The spectral gap from a supersymmetric partner

(a) On the line let W = 3x³/2 − x/4 − 3 and H₋ = −d²/dx² + W² − W′. Bound the gap Δ above its ground state.
(b) As in (a), with W = 3x³/2 − x − 3.
(c) As in (a), with W = 3x³/2 − 3x/2 − 3.

Bounds are rounded outwards (lower ones down, upper ones up). Percentages come from the rounded numbers as printed.

(a) With Q = d/dx + W, H₋ = Q†Q annihilates the normalizable exp(−∫W). QQ† has the same spectrum without that zero, so Δ is the lowest level of H = QQ† = −d²/dx² + V, with V = W² + W′. Here V = 9x⁶/4 − 3x⁴/4 − 9x³ + 73x²/16 + 3x/2 + 35/4.

The Bakry–Émery bound Δ ≥ inf 2W′ says nothing, as 2W′ = 9x² − 1/2 gets down to about −0.50.

For real w(x), integrating ‖ψ′ + wψ‖² by parts gives H = A†A + U, with A = d/dx + w and U = V + w′ − w². As A†A ≥ 0, Δ ≥ inf U, and a number lies under U if the difference can be written with no negative term.

With w = ax³, U = (9/4 − a²)x⁶ − 3x⁴/4 − 9x³ + (3a + 73/16)x² + 3x/2 + 35/4, and inf U is largest near a = 0.706. For w = 2x³/3,
  w′ = 2x² and w² = 4x⁶/9
  U = 65x⁶/36 − 3x⁴/4 − 9x³ + 105x²/16 + 3x/2 + 35/4
  U − 20639/2500 = (x − 6/5)²[(65/36)x²(x + 6/5)² + (147/55)(x + 11/35)² + 391x²/220] + (357/2000)(x − 4/5)² ≥ 0
so Δ ≥ 20639/2500 > 8.25.

With w = kx³ + bx² + ax, U = (9/4 − k²)x⁶ − 2bkx⁵ − (2ak + b² + 3/4)x⁴ − (2ab + 9)x³ + (−a² + 3k + 73/16)x² + (2b + 3/2)x + a + 35/4, and inf U is largest near a = 0.205, b = −0.922 and k = 1.28. For w = 5x³/4 − x² + x/4,
  w′ = 15x²/4 − 2x + 1/4 and w² = 25x⁶/16 − 5x⁵/2 + 13x⁴/8 − x³/2 + x²/16
  U = 11x⁶/16 + 5x⁵/2 − 19x⁴/8 − 17x³/2 + 33x²/4 − x/2 + 9
  U − 35/4 = (1/4)(x − 1)² + (11/16)x²(x² + 20x/11 − 17/5)² + 3x⁴/110 + 21x²/400 ≥ 0
so Δ ≥ 35/4 = 8.75.

No orthogonality is needed for an upper bound on the partner. Take ψ = φ = e^(−3(x − 1/2)²/2), so that ψ′/φ = 3/2 − 3x. Averaging over the normalized φ², x is Gaussian with mean 1/2 and variance 1/6, so ⟨x⟩ = 1/2, ⟨x²⟩ = 5/12, ⟨x³⟩ = 3/8, ⟨x⁴⟩ = 19/48 and ⟨x⁶⟩ = 319/576. Then
  kinetic = ⟨9x² − 9x + 9/4⟩ = 15/4 − 9/2 + 9/4 = 3/2
  potential = ⟨9x⁶/4 − 3x⁴/4 − 9x³ + 73x²/16 + 3x/2 + 35/4⟩ = 319/256 − 19/64 − 27/8 + 365/192 + 3/4 + 35/4 = 6893/768
and Δ ≤ 3/2 + 6893/768 = 8045/768 < 10.48.

So 8.75 ≤ Δ ≤ 10.48, a gap of 17% of Δ itself. Numerically (uncertified) Δ ≈ 10.022. On the same scale the lower bounds 8.25 and 8.75 miss it by 18% and 13%, and the upper by 4.6%.

(b) Here V = 9x⁶/4 − 3x⁴ − 9x³ + 11x²/2 + 6x + 8.

The Bakry–Émery bound Δ ≥ inf 2W′ says nothing, as 2W′ = 9x² − 2 gets down to about −2.0.

With w = ax, U = 9x⁶/4 − 3x⁴ − 9x³ + (11/2 − a²)x² + 6x + a + 8, and inf U is largest near a = 0.646. For w = x/2,
  w′ = 1/2 and w² = x²/4
  U = 9x⁶/4 − 3x⁴ − 9x³ + 21x²/4 + 6x + 17/2
  U − 22/3 = 9x⁶/4 − 3x⁴ − 9x³ + 21x²/4 + 6x + 7/6 = (x + 1/3)²[(x − 4/3)²[(9/4)(x + 1)² + 7/2] + 5/48] + (1/16)(x − 5/9)² ≥ 0
so Δ ≥ 22/3 > 7.33.

Take ψ = φ = e^(−3x²/2), so that ψ′/φ = −3x. Averaging over the normalized φ², x is Gaussian with mean 0 and variance 1/6, so ⟨x⟩ = 0, ⟨x²⟩ = 1/6, ⟨x³⟩ = 0, ⟨x⁴⟩ = 1/12 and ⟨x⁶⟩ = 5/72. Then
  kinetic = ⟨9x²⟩ = 3/2
  potential = ⟨9x⁶/4 − 3x⁴ − 9x³ + 11x²/2 + 6x + 8⟩ = 5/32 − 1/4 + 11/12 + 8 = 847/96
and Δ ≤ 3/2 + 847/96 = 991/96 < 10.33.

So 7.33 ≤ Δ ≤ 10.33, a gap of 30% of Δ itself. Numerically (uncertified) Δ ≈ 9.967. On the same scale the lower bound misses it by 26%, and the upper by 3.6%.

(c) Here V = 9x⁶/4 − 9x⁴/2 − 9x³ + 27x²/4 + 9x + 15/2.

The Bakry–Émery bound Δ ≥ inf 2W′ says nothing, as 2W′ = 9x² − 3 gets down to about −3.0.

With w = kx³ + bx² + ax, U = (9/4 − k²)x⁶ − 2bkx⁵ − (2ak + b² + 9/2)x⁴ − (2ab + 9)x³ + (−a² + 3k + 27/4)x² + (2b + 9)x + a + 15/2, and inf U is largest near a = 1.18, b = −1.51 and k = 0.396. For w = x³/2 − x² + 3x/2,
  w′ = 3x²/2 − 2x + 3/2 and w² = x⁶/4 − x⁵ + 5x⁴/2 − 3x³ + 9x²/4
  U = 2x⁶ + x⁵ − 7x⁴ − 6x³ + 6x² + 7x + 9
  U − 467/64 = 2x⁶ + x⁵ − 7x⁴ − 6x³ + 6x² + 7x + 109/64 = (x + 1/2)²[2(x² − x/4 − 7/4)² + (3/8)(x − 4/3)² + 1/48] + x²/16 ≥ 0
so Δ ≥ 467/64 > 7.29.

Take ψ = φ = e^(−2(x + 1/4)²), so that ψ′/φ = −4x − 1. Averaging over the normalized φ², x is Gaussian with mean −1/4 and variance 1/8, so ⟨x⟩ = −1/4, ⟨x²⟩ = 3/16, ⟨x³⟩ = −7/64, ⟨x⁴⟩ = 25/256 and ⟨x⁶⟩ = 331/4096. Then
  kinetic = ⟨16x² + 8x + 1⟩ = 3 − 2 + 1 = 2
  potential = ⟨9x⁶/4 − 9x⁴/2 − 9x³ + 27x²/4 + 9x + 15/2⟩ = 2979/16384 − 225/512 + 63/64 + 81/64 − 9/4 + 15/2 = 118659/16384
and Δ ≤ 2 + 118659/16384 < 9.25.

So 7.29 ≤ Δ ≤ 9.25, a gap of 22% of Δ itself. Numerically (uncertified) Δ ≈ 9.080. On the same scale the lower bound misses it by 20%, and the upper by 1.9%.